Is there a gap in a qubit chain with the moves 010 ↔ 100 and 101 ↔ 110?

Each site of an infinite chain has the states |0⟩, |1⟩, and H = Σhᵢ, where hᵢ acts on 3 consecutive sites as P₁ + 3P₂ + P₃, with orthogonal projectors on
P₁: |010⟩ − |100⟩
P₂: |101⟩ − 3|110⟩
P₃: |111⟩
Bound Δ, the infimum of the positive spectrum over all finite defects and domain walls between zero-energy states.

Lower bounds on the levels εₘ are rounded down.

The moves conserve the count N(1). Up to period 3, the repeating pattern on which no term acts is 0.

On 4 sites, h₁+h₂ splits the strings on which it acts into connected classes:
0010 0100 1000: [[1,−1,0], [−1,2,−1], [0,−1,1]]/2, eigenvalues 0, 1/2, 3/2
0101 0110 1001: [[8,−9,−5], [−9,27,0], [−5,0,5]]/10, characteristic polynomial x(20x² − 80x + 57), eigenvalues 0, (20 − √115)/10, (20 + √115)/10
0111: 1
1010 1100: [[4,−7], [−7,16]]/5, characteristic polynomial 5x² − 20x + 3, eigenvalues (10 − √85)/5, (10 + √85)/5
1011 1101 1110: [[3,−9,0], [−9,30,−9], [0,−9,37]]/10, characteristic polynomial 100x³ − 700x² + 1149x − 9, eigenvalues 0.00787, 2.61, 4.38
1111: 2

On 5 sites, h₁+h₂+h₃ has these lowest classes:
00010 00100 01000 10000: [[1,−1,0,0], [−1,2,−1,0], [0,−1,2,−1], [0,0,−1,1]]/2, characteristic polynomial x(x − 1)(2x² − 4x + 1), eigenvalues 0, (2 − √2)/2, 1, (2 + √2)/2
00101 00110 01001 10001: [[8,−9,−5,0], [−9,27,0,0], [−5,0,10,−5], [0,0,−5,5]]/10, characteristic polynomial x(10x³ − 50x² + 66x − 21), eigenvalues 0, 0.469, 1.45, 3.08
01010 01100 10010 10100 11000: [[13,−14,−5,0,0], [−14,32,0,0,0], [−5,0,10,−5,0], [0,0,−5,13,−14], [0,0,0,−14,32]]/10, characteristic polynomial (10x² − 45x + 22)(10x³ − 55x² + 62x − 6), eigenvalues 0.107, (45 − √1145)/20, 1.41, (45 + √1145)/20, …
01011 01101 01110 10011: [[8,−9,0,−5], [−9,30,−9,0], [0,−9,37,0], [−5,0,0,5]]/10, characteristic polynomial 200x⁴ − 1600x³ + 3668x² − 2196x + 9, eigenvalues 0.00413, 0.928, 2.67, 4.39
10101 10110 11001 11010 11100: [[11,−9,−14,0,0], [−9,30,0,−9,0], [−14,0,32,0,0], [0,−9,0,35,−14], [0,0,0,−14,42]]/10, eigenvalues 0.144, 2.00, 3.33, 4.09, …
10111 11011 11101 11110: [[13,−9,0,0], [−9,30,−9,0], [0,−9,40,−9], [0,0,−9,47]]/10, characteristic polynomial (x − 4)(50x³ − 450x² + 1084x − 633), eigenvalues 0.864, 2.69, 4, 5.45

Lower bounds. Let εₘ be the least nonzero level of m consecutive terms with open ends. Terms more than 2 apart commute, so their products are ≥ 0, and ‖h‖ ≤ 3. Squaring the block and adding its translates, as Knabe did, then gives Δ ≥ (mεₘ − 2² × 3)/(m − 2), which no length below makes positive. A semidefinite program also looks for a γ for which H² − γH splits into positive m-term pieces and positive distant products, so Δ ≥ γ.
m | largest matrix | εₘ ≥ | in the class of | unknowns in the program | γ | seconds
3 | 5 | 0.00412 | 01011 | 17 | fails (≈ −0.085) | 0.02
4 | 9 | 0.00278 | 001011 | 65 | none | 0.03
5 | 14 | 0.00209 | 0001011 | 219 | none | 0.05
6 | 28 | 0.00167 | 00001011 | – | not run | 0.02
7 | 48 | 0.00139 | 000001011 | – | not run | 0.03
8 | 90 | 0.00119 | 0000001011 | – | not run | 0.08
9 | 165 | 0.00103 | 00000001011 | – | not run | 0.2

Upper bounds. H maps a finite defect in such patterns only to other shapes and positions of it, and any positive level among these is at least Δ (z is the Bloch phase per step, tried at ±1). A search of hundreds of defects for low levels gave this example:
- …000 1 000… only hops, in steps of 1. On it 2H = 2 − z − z⁻¹. Its rank is 0 at z = 1 but 1 at z = −1. So a band rises continuously from zero, as about 0.50 times the squared change in wave number.

Hence Δ = 0, and no block of any length could give a positive bound.